Bounds on the charge gap of the 2-vinylallyl radical in the Hubbard model

The molecule is C₅H₇, with the SMILES [CH2]C(=C)C=C. Its five carbons, numbered in that order, have one π orbital each, and the four bonds are 1–2–3, 4–5 and 2–4. The Hamiltonian is H = −t Σ hᵢⱼ + U Σ nᵢ↑nᵢ↓, where hᵢⱼ = Σσ (c†ᵢσ cⱼσ + h.c.) hops along a bond. Here t = 1 and U = 6, so energies are in units of t.

E(N) is the lowest energy of this finite lattice model with N π electrons and any spin. We bound Δ = E(6) + E(4) − 2E(5), the model's ionization energy less its electron affinity.

Bounds are rounded outwards (lower ones down, upper ones up). Differences and percentages come from the printed numbers.

The Hückel levels are ±1.848, ±0.765 and 0, so five free electrons leave an open shell, with one in the orbital at 0. Atom by atom, the frontier orbital is (0.71, 0, −0.71, 0, 0) at 0. The graph is bipartite, so particle–hole symmetry gives E(6) = E(4) + 6.

energy | N = 4 | N = 5 | N = 6 | second difference
free electrons | −5.226 | −5.226 | −5.226 | 0.000
least interaction energy | 0 | 0 | 6 | 6
best determinant found (upper bounds) | −2.209 | −1.295 | 3.791 | 4.172
numerical eigenvector (upper bounds) | −2.837 | −1.725 | 3.163 | 3.776

The numerical eigenvectors have spins 0, 1/2 and 0. To prove Δ > 0, lower bounds on E(4) and E(6) must add up to more than 2×(−1.725) = −3.450. For each N we minimize ⟨H⟩ over moments for which ⟨A†B⟩ is a positive semidefinite matrix and ⟨A†(Σnᵢ − N)⟩ = 0, averaging over the symmetry (1↔3), and verify the dual solution in interval arithmetic. For N = 5 every multiplet has a member with total Sᶻ = ½, so that is fixed too. Rung 0 draws A and B from 1, cᵢσ, nᵢ, nᵢ↑nᵢ↓, cᵢ↑cᵢ↓ and the spins Sᵢ, and each later rung adds a family, all together with adjoints, spin-rotated images and i ↔ j.

rung | added | most moments | seconds | E(4) ≥ | E(5) ≥ | E(6) ≥ | Δ ≥ | Δ ≤
0 | – | 63 | 0.2 | −5.227 | −5.227 | 0.773 | −1.004 | 10.780
1 | nᵢ↓cᵢ↑ on the 5 atoms | 83 | 0.2 | −3.483 | −2.013 | 2.517 | 2.484 | 4.352
2 | Sᶻᵢcⱼ↑ + S⁻ᵢcⱼ↓ on the 4 bonds | 129 | 0.2 | −2.974 | −1.795 | 3.026 | 3.502 | 3.916
3 | Sᶻᵢcₖ↑ + S⁻ᵢcₖ↓ on the 4 pairs i, k two bonds apart | 190 | 0.4 | −2.941 | −1.739 | 3.059 | 3.568 | 3.804
4 | nᵢcⱼ↑ on the 4 bonds | 253 | 0.7 | −2.896 | −1.737 | 3.104 | 3.658 | 3.800
5 | Sᶻᵢ(nⱼ↓ − ½)cⱼ↑ + S⁻ᵢ(nⱼ↑ − ½)cⱼ↓ on the 4 bonds | 332 | 1.1 | −2.862 | −1.731 | 3.138 | 3.726 | 3.788
6 | Sᵢ×Sⱼ on the 4 bonds | 339 | 1.1 | −2.861 | −1.731 | 3.139 | 3.728 | 3.788
7 | c†ᵢσ cⱼσ′ and cᵢσ cⱼσ′ on the 4 bonds | 374 | 1.2 | −2.851 | −1.729 | 3.149 | 3.748 | 3.784
8 | the spin-½ parts of c†cc, one factor per atom, on the 4 connected triples | 583 | 3.6 | −2.841 | −1.727 | 3.159 | 3.768 | 3.780

Rung 1 is the first to prove Δ > 0. By the last, five electrons are favoured over both 4 and 6 for every chemical potential between −1.725 + 2.841 = 1.116 and 3.159 + 1.725 = 4.884. Rung 2 shows that the determinants' 4.172 is too high. The last brackets on the three energies are 0.004, 0.002 and 0.004 wide, which makes that on Δ 0.012 wide, or 0.32% of the trial states' |Δ|.

Rung 8 gives these bounds when it is told less about the sector.

rung 8 with | E(4) ≥ | E(5) ≥ | E(6) ≥ | Δ ≥ | Δ ≤
no condition on Sᶻ | −2.841 | −1.729 | 3.159 | 3.768 | 3.784
only ⟨Σnᵢ⟩ = N | −2.842 | −1.729 | 3.158 | 3.766 | 3.784

These are some of the last rung's uncertified moments, with the symmetry-averaged trial states' in brackets.

moment | N = 4 | N = 5 | N = 6
⟨n₁⟩ | 0.758 (0.753) | 1.000 (1.000) | 1.242 (1.247)
⟨n₂⟩ | 0.683 (0.679) | 1.000 (1.000) | 1.317 (1.321)
⟨n₄⟩ | 0.885 (0.893) | 1.000 (1.000) | 1.115 (1.107)
⟨n₅⟩ | 0.916 (0.922) | 1.000 (1.000) | 1.084 (1.078)
Σ⟨nᵢ↑nᵢ↓⟩ | 0.138 (0.139) | 0.237 (0.237) | 1.138 (1.139)

For other values of U rung 8 gives:

U | E(4) | E(5) | E(6) | Δ ≥ | trial Δ | Δ ≤
1 | [−4.463, −4.462] | [−4.215, −4.214] | [−3.463, −3.462] | 0.502 | 0.504 | 0.506
2 | [−3.901, −3.900] | [−3.418, −3.417] | [−1.901, −1.900] | 1.032 | 1.034 | 1.036
4 | [−3.211, −3.208] | [−2.347, −2.344] | [0.789, 0.792] | 2.266 | 2.272 | 2.278
8 | [−2.623, −2.616] | [−1.349, −1.347] | [5.377, 5.384] | 5.448 | 5.462 | 5.466
16 | [−2.254, −2.247] | [−0.704, −0.703] | [13.746, 13.753] | 12.898 | 12.912 | 12.914